Coupled CH₃ and CD₃ tops in cis-2,3-dimethyloxirane

In cis-2,3-dimethyloxirane (SMILES C[C@@H]1O[C@@H]1C), top 1 is a CH₃ on C and top 2 a CD₃ on C. Let φᵢ be top i's angle from the potential's minimum, right-handed about the bond that points out to it. With pᵢ = −i∂/∂φᵢ, yᵢ = 1 − cos 3φᵢ and sᵢ = sin 3φᵢ, the model on the torus is, in cm⁻¹,

H = 5.43p₁² + 2.83p₂² + 0.02p₁p₂ + 286y₁ + 286y₂ + 52y₁y₂ − 34s₁s₂.

The potential was fitted to MP2/def2-TZVP energies of relaxed structures (rms error 10 cm⁻¹), and the kinetic terms come from the moments of inertia; the rounded numbers define H. Each pᵢ is conserved modulo 3. Let E(σ₁,σ₂) be the lowest level with pᵢ ≡ σᵢ, and bound E(0,0), E(1,0), E(0,1), E(1,1) and E(1,−1) well enough to order them. All claims are about this model, not about experiment.

Bounds, including derived ones and the separated tops' levels, are rounded outwards (lower ones down, upper ones up), unless marked ≈. The percentage comes from the printed numbers.

First separate the tops, using 0.02p₁p₂ ≥ −0.01(p₁² + p₂²), 52y₁y₂ ≥ 0 and −34s₁s₂ ≥ −17(s₁² + s₂²). Then H ≥ h₁ + h₂, with h₁ = 5.42p₁² + 286y₁ − 17s₁² and h₂ = 2.82p₂² + 286y₂ − 17s₂². Plane waves with a bounded tail give their two lowest levels from below: h₁ has 76.321 and 224.125 for σ = 0, and 76.322 and 224.055 for σ = ±1; h₂ has 55.508 and 164.185 for σ = 0, and 55.508 and 164.185 for σ = ±1. The sum of the two tops' lowest levels bounds a sector's lowest level. The smaller sum with one top excited, β, bounds its next level.

sector | separable bound | β
(0,0) | 131.829 | 240.506
(1,0) | 131.83 | 240.507
(0,1) | 131.829 | 240.506
(1,1) | 131.83 | 240.507
(1,−1) | 131.83 | 240.507

Against the upper bound E(0,0) ≤ 139.740508 found below, this is 7.91 too low (5.7% of E(0,0), in 400 ms), whereas the product state closest to the last Ritz vector below gives E(0,0) ≤ 139.93, 0.19 higher. Switching on one coupling at a time (uncertified), 0.02p₁p₂ moves the level by −0.00011 and leaves a slack of 0.17; 52y₁y₂ moves the level by 0.79 and leaves a slack of 0.79; −34s₁s₂ moves the level by −0.18 and leaves a slack of 7.0.

In waves with pᵢ = σᵢ + 3kᵢ, the diagonal is the kinetic energy plus 624, and the elements for a step in (p₁, p₂) are −169 for ±(3, 0), −169 for ±(0, 3), 21.5 for ±(3, 3) and 4.5 for ±(3, −3). Keep |kᵢ| ≤ M. The Ritz vector's mean and variance, evaluated exactly, go into Temple's inequality with β. In the table it first beats the separable bound at M = 3, where it is 140.298 − 347.86/(240.506 − 140.298) ≈ 136.83 for E(0,0). Differences between sectors are taken before the levels' bounds are rounded.

M | E(0,0) | E(1,0) − E(0,0) | E(0,1) − E(0,0) | E(1,1) − E(1,−1) | time
1 | [−420, 208] | [−704, 631] | [−672, 629] | [−768, 768] | 8 ms
2 | [110, 148] | [−40, 39] | [−39, 39] | [−44, 44] | 10 ms
3 | [136.8, 140.3] | [−3.9, 3.6] | [−4.1, 3.7] | [−4.7, 4.7] | 30 ms
4 | [139.57, 139.77] | [−0.20, 0.19] | [−0.26, 0.20] | [−0.30, 0.30] | 50 ms
5 | [139.7356, 139.7410] | [−0.005, 0.007] | [−0.010, 0.006] | [−0.010, 0.010] | 70 ms
6 | [139.740424, 139.740514] | [0.00132, 0.00151] | [−0.00018, 0.00011] | [−0.00020, 0.00020] | 100 ms
7 | [139.740506, 139.740508] | [0.0014154, 0.0014172] | [3.5×10⁻⁶, 6.7×10⁻⁶] | [−2.3×10⁻⁶, 2.3×10⁻⁶] | 100 ms
8 | [139.740507, 139.740508] | [0.0014163, 0.0014164] | [5.701×10⁻⁶, 5.724×10⁻⁶] | [−1.7×10⁻⁸, 1.7×10⁻⁸] | 200 ms
9 | [139.740507, 139.740508] | [0.0014163, 0.0014164] | [5.7173×10⁻⁶, 5.7175×10⁻⁶] | [−10×10⁻¹¹, 6×10⁻¹¹] | 200 ms
10 | [139.740507, 139.740508] | [0.0014163, 0.0014164] | [5.7174×10⁻⁶, 5.7175×10⁻⁶] | [−1.910×10⁻¹¹, −1.859×10⁻¹¹] | 300 ms
11 | [139.740507, 139.740508] | [0.0014163, 0.0014164] | [5.7174×10⁻⁶, 5.7175×10⁻⁶] | [−1.8848×10⁻¹¹, −1.8845×10⁻¹¹] | 500 ms

The sign of E(1,0) − E(0,0) is fixed at M = 6, the sign of E(0,1) − E(0,0) is fixed at M = 7 and the sign of E(1,1) − E(1,−1) is fixed at M = 10. The last row's bounds also put E(1,0) − E(0,1) in [0.0014105, 0.0014106] and E(1,1) − E(1,0) in [5.7175×10⁻⁶, 5.7176×10⁻⁶], so the order in cis-2,3-dimethyloxirane is E(0,0) < E(0,1) < E(1,0) < E(1,1) < E(1,−1). The splitting E(1,0) − E(0,0) is 42.459 to 42.463 MHz. For independent tops the splittings would add; here the mean of E(1,±1) departs from that by an amount in [1.60×10⁻¹⁰, 1.61×10⁻¹⁰]. Alone, and uncertified, 0.02p₁p₂ would make E(1,1) − E(1,−1) equal to 1.1×10⁻¹¹, and −34s₁s₂ to 7.6×10⁻¹³.

Gaps and ratios use the printed bounds unless stated. Intermediate decimals and uncertified values are each rounded from full precision. The conclusions use the row M = 11.